Heat-bath dynamics of the paths of a 3-state Markov chain

A doubly infinite sequence of the letters a, b, c is a stationary Markov chain, whose transition matrix is [[3,2,1], [3,0,3], [1,3,2]]/6. At rate 1 each site is redrawn given all the others. Bound the generator's gap Δ in equilibrium.

All bounds are rounded outwards (lower ones down, upper ones up). The percentage width comes from the printed bounds, as does the percentage after “at least”, which is rounded down.

Minus the generator is H = Σhᵢ, with projectors hᵢ = 1 − (conditional average over site i). In each context, with a dot for that site, the odds of a:b:c are
9:6:1 in a·a
2:0:1 in a·b
3:6:2 in a·c
3:0:1 in b·a
2:0:3 in b·b
1:0:2 in b·c
3:9:2 in c·a
1:0:3 in c·b
1:9:4 in c·c
The moves connect all fillings of 2 or more sites, so only constants are invariant.

Path coupling gives Δ ≥ κ if a one-site difference between two copies always heals faster, by κ, than it spreads. The same update rule extends to forbidden configurations, so the copies may pass through those. The difference heals at rate 1, and spreads at the total variation by which it shifts a neighbour's law. When the site beyond is a, b, c, that is:
difference | left | right | worst total
a/b | 3/8, 7/20, 9/14 | 3/8, 4/15, 6/11 | 183/154
a/c | 51/176, 5/12, 1/7 | 39/112, 5/12, 31/154 | 5/6
b/c | 6/11, 1/15, 9/14 | 9/14, 3/20, 9/14 | 9/7
So κ = 1 − 9/7 = −2/7, which fails.

On 2 free sites (in parentheses) between fixed ones, the slowest blocks of H are
a(aa,ab,ac,ba,bc,ca,cb,cc)a: eigenvalues 0, 0.529, 0.819, 1.18, 1.47, …
a(aa,ab,ac,ba,bc,ca,cb,cc)c: eigenvalues 0, 0.458, 0.821, 1.18, 1.54, …
c(aa,ab,ac,ba,bc,ca,cb,cc)a: [[137,−42,−7,−72,0,−16,0,0], [−63,154,−7,0,0,0,−84,0], [−63,−42,209,0,−72,0,0,−32], [−24,0,0,68,−28,−16,0,0], [0,0,−8,−84,124,0,0,−32], [−24,0,0,−72,0,184,−72,−16], [0,−28,0,0,0,−24,68,−16], [0,0,−8,0,−72,−24,−72,176]]/112, characteristic polynomial x(x − 2)³(10976x⁴ − 43904x³ + 61299x² − 34790x + 6500), eigenvalues 0, 0.370, 0.864, 1.14, 1.63, …
c(aa,ab,ac,ba,bc,ca,cb,cc)c: [[1398,−504,−168,−594,0,−132,0,0], [−252,1113,−168,0,0,0,−693,0], [−252,−504,1614,0,−594,0,0,−264], [−198,0,0,946,−616,−132,0,0], [0,0,−66,−308,638,0,0,−264], [−198,0,0,−594,0,1650,−594,−264], [0,−231,0,0,0,−66,561,−264], [0,0,−66,0,−594,−66,−594,1320]]/924, eigenvalues 0, 0.367, 0.846, 1.15, 1.63, …

A short certificate, checked exactly, is M = 0.49{h₁,h₂} + 0.51{h₂,h₃} + {h₁,h₃} + ΣᵢΣ_P aᵢ(P) Pᵢ ≥ 0, where h = ΣP, with one projector P for each context:
context | a₁, a₂, a₃ | 1 − Σa
a·a | 0.2, 0.43, 0.21 | 0.16
a·b | 0.2, 0.45, 0.19 | 0.16
a·c | 0.15, 0.45, 0.24 | 0.16
b·a | 0.15, 0.7, −0.01 | 0.16
b·b | 0.15, 0.6, 0.09 | 0.16
b·c | 0.2, 0.4, 0.24 | 0.16
c·a | 0.22, 0.45, 0.17 | 0.16
c·b | 0.5, 0.2, 0.14 | 0.16
c·c | 0.23, 0.4, 0.21 | 0.16
The anticommutators have total weight 1 at each distance up to 2, as in H², and farther terms commute and have products ≥ 0. So the translates of M add up to at most H² − 0.16H, and Δ ≥ 0.16.

The transfer matrix on a, b, c is [[3,2,1], [3,0,3], [1,3,2]]/6. From (x − 1)(18x² + 3x − 2) = 0 its top eigenvalue is 1, with left vector (15, 11, 12) and right (1, 1, 1). So P(aa) = 15/76, P(ab) = 5/38, P(ac) = 5/76, P(ba) = 11/76, P(bc) = 11/76, P(ca) = 1/19, P(cb) = 3/19, P(cc) = 2/19.

Upper bounds. A test function Σₓe^(ikx)uₓ gives Δ ≤ f/S, its Dirichlet form over its variance, per site. Below, [w] is 1 where the string w occurs and 0 elsewhere. For u = [b] at k = π, f sums probability × rate × |change|² over one direction of each move that contributes: a(b→a)a 5/76 × 9/16 × 1; a(b→a)c 5/76 × 3/11 × 1; a(c→b)a 5/456 × 3/8 × 1; a(c→b)c 5/228 × 6/11 × 1; c(b→a)a 3/38 × 3/14 × 1; c(b→a)c 3/38 × 1/14 × 1; c(c→b)a 1/57 × 9/14 × 1; c(c→b)c 2/57 × 9/14 × 1. S is the Fourier sum of the covariances at all distances, and both come from unrounded values. The best few distinct bounds from each length of string, with k the best multiple of π/2 or π/3 for each u:
u | mean | covariance at distance 0, 1, … | k | S | f | Δ ≤
[b] | 11/38 | 297/1444, −121/1444, 319/8664 | π | 495/988 | 0.1274 | 0.255
[a] − [b] | 2/19 | 243/361, −65/722, 389/4332 | π | 279/247 | 0.4766 | 0.422
[a] − [c] | 3/38 | 1017/1444, 257/1444, 421/8664 | 0 | 1.19 | 0.594 | 0.500
[b] − [c] | −1/38 | 873/1444, −143/722, 217/2166 | π | 1323/988 | 0.394 | 0.295
[bc] | 11/76 | 715/5776, −121/5776, 11/722 | π | 847/3952 | 0.1212 | 0.566
[cb] | 3/19 | 48/361, −9/361, 21/1444 | π | 3/13 | 961/7980 | 0.522
[bcb] | 11/152 | 0.0671, −121/23104, 297/23104 | π | 0.1218 | 0.09677 | 0.795
[cbc] | 3/38 | 105/1444, −9/1444, 39/2888 | π | 3/26 | 235/2128 | 0.958
Optimizing u on 2, 3, 4, 5, 6 sites (5, 14, 38, 104, 284 parameters, 0.6 s) gives Δ ≤ 0.246, 0.22754, 0.22738, 0.22737, 0.22737 at k = π.

Lower bounds. Let εₘ be the least nonzero level of m consecutive terms with the worst fixed boundary. Terms more than 1 apart commute, so their products are ≥ 0, and ‖h‖ ≤ 1. Squaring the block and adding its translates, as Knabe did, then gives Δ ≥ (mεₘ − 1)/(m − 1). Gosset and Mozgunov's weights j(m + 1 − j) on the terms give (35/32)(ε₅ − 1/7) at m = 5. More flexibly, a semidefinite program makes Σᵢⱼhᵢhⱼ/(m − |i − j|) − γΣhᵢ/m + Y⊗1 − 1⊗Y ≥ 0 on the block, where Y acts on the excited states of m − 1 terms, within each class of strings that they connect. Over all translates Y cancels and only distant products are missing, so H² ≥ γH and Δ ≥ γ.
m | largest matrix | εₘ ≥ | that boundary | Knabe | Gosset–Mozgunov | unknowns in Y | γ | seconds
2 | 8 | 0.3668 | c…c | none | none | 17 | fails (≈ −0.15) | 0.03
3 | 22 | 0.3070 | c…c | none | 7/720 | 178 | 0.193 | 0.1
4 | 60 | 0.2825 | c…c | 0.0433 | 0.0982 | 1470 | 0.22726 | 2
5 | 164 | 0.2679 | c…c | 0.0848 | 0.136 | – | not run | 0.07

What mattered at m = 4. Each version of that inequality is limited by a worst block state (uncertified), whose products at distance 0, 1, … add up to about the best γ, in units of its energy. With Y = 0 it has 20, 36, 29, 15% of its energy on successive terms, whereas Y forces equal shares.
version | % of its energy in the leading contexts | products by distance | γ
Y = 0 | c·c: 43, c·a: 25, a·c: 19, a·a: 11, the rest: 2 | 1.0000, −0.9989, 0.0731, 0.0003 | 0.0744
no products beyond distance 1 | a·a: 27, c·a: 26, c·c: 23, a·c: 20, the rest: 4 | 1.0000, −0.9385 | 0.0615
full | a·a: 28, c·a: 24, c·c: 23, a·c: 21, the rest: 4 | 1.000, −0.835, 0.062, 0.0003 | 0.22726

So 0.22726 ≤ Δ ≤ 0.22737, a width of 0.048% of the upper bound. The level ε₅ exceeds Δ by at least 17%.